Slowest relaxation of a stirred mixture of 3 species

N particles react by
2A ⇌ B + C, k = 1 forward, 3 back
2A ⇌ 2C, k = 1 forward, 9 back
A + B ⇌ A + C, k = 2 forward, 6 back
A + B ⇌ 2B, k = 2 forward, 2 back
at rates k·nn′/N, or k·n(n − 1)/N for like reactants. Bound the master equation's least nonzero decay rate Δ, over all compositions, as N → ∞.

All bounds are rounded outwards (lower ones down, upper ones up). The percentage width comes from the printed bounds.

Write dp/dt = −Hp/N. Detailed balance holds at A:B:C = 3:3:1, so H is similar to a sum of positive terms hᵢⱼ, one for each pair of particles. Two particles: H = [[4,−3,−18], [−2,3,0], [−2,0,18]] on AA,BC,CC; H = [[4,−6,−4], [−2,6,0], [−2,0,4]] on AB,AC,BB. So a pair term has norm at most 20.263.

Upper bounds. The fractions obey a′ = −4a² − 2ab + 2b² + 6bc + 18c², b′ = a² + 6ac − 2b² − 3bc, c′ = 3a² + 2ab − 6ac − 3bc − 18c². Near an equilibrium, linear observables are eigenfunctions up to an error of order 1/√N, so each nonzero eigenvalue x of the linearized dynamics is at least Δ. Its matrix is minus the Jacobian. For example, by composition A:B:C,
3:3:1 has [[30,−12,−54], [−12,15,−9], [−18,−3,63]]/7, x(7x² − 108x + 306) = 0, so Δ ≤ (54 − 3√86)/7 ≤ 3.7399.

Lower bounds. H² sums products of pair terms that coincide (≥ 0), share one particle (T) or are disjoint (R ≥ 0). If T + tR ≥ κH for n particles and some fixed t, averaging over the n-subsets of N particles gives T + tR(n − 3)/(N − 3) ≥ κH(N − 2)/(n − 2). For large N the left side is at most H², so Δ ≥ κ/(n − 2). For n = 3, κ is the least generalized eigenvalue away from the zero mode. On the class of connected states on which H acts:
AAA,AAB,AAC,ABB,ABC,ACC,BBB,BBC,BCC,CCC: H = [[12,0,0,0,−3,−18,0,0,0,0], [0,12,−12,−4,0,0,0,−6,−18,0], [0,−4,16,0,0,0,0,0,−6,−54], [0,−4,0,12,−6,0,−12,0,0,0], [−6,0,0,−4,13,−12,0,−4,0,0], [−6,0,0,0,−2,30,0,0,0,0], [0,0,0,−4,0,0,12,0,0,0], [0,−2,0,0,−2,0,0,10,0,0], [0,−2,−2,0,0,0,0,0,24,0], [0,0,−2,0,0,0,0,0,0,54]], T = [[96,0,0,12,−18,−324,0,12,0,0], [0,126,−180,−64,36,0,48,−90,−180,648], [0,−60,270,8,0,0,0,24,−126,−2592], [36,−64,24,136,−90,72,−192,48,72,0], [−36,24,0,−60,144,−324,24,−60,0,0], [−108,0,0,8,−54,576,0,0,0,0], [0,16,0,−64,12,0,120,0,0,0], [12,−30,24,16,−30,0,0,66,0,0], [0,−20,−42,8,0,0,0,0,234,0], [0,8,−96,0,0,0,0,0,0,1944]], κ = −2.717
That proves nothing.

Lower bounds on Δ as n grows. Knabe's version uses only the n-particle gap ε and the pair term's norm, and the other columns are κ/(n − 2):
n | largest matrix | gap ε of H ≥ | Knabe (ε − 20.263)/(n − 2) | t = 0 | t = 1 | t = 100 | seconds
3 | 10 | 3.526 | none | fails (≈ −2.7) | fails (≈ −2.7) | fails (≈ −2.7) | 0.01
4 | 15 | 7.856 | none | fails (≈ −0.72) | 1.08 | 3.39 | 0.02
5 | 21 | 13.72 | none | 0.804 | 2.77 | 3.724 | 0.02
7 | 36 | 21.94 | 0.3354 | 1.67 | 3.34 | 3.7322 | 0.03
10 | 66 | 33.21 | 1.61 | 2.15 | 3.51 | 3.7355 | 0.03
15 | 136 | 51.94 | 2.43 | 2.46 | 3.60 | 3.7373 | 0.09
25 | 351 | 89.36 | 3.00 | 2.68 | 3.666 | 3.7384 | 0.7

So 3.7384 ≤ Δ ≤ 3.7399, a width of 0.040% of the upper bound. A worst state (uncertified) at n = 25, t = 100 has mean composition 42:44:14%, against 43:43:14% for the best equilibrium above.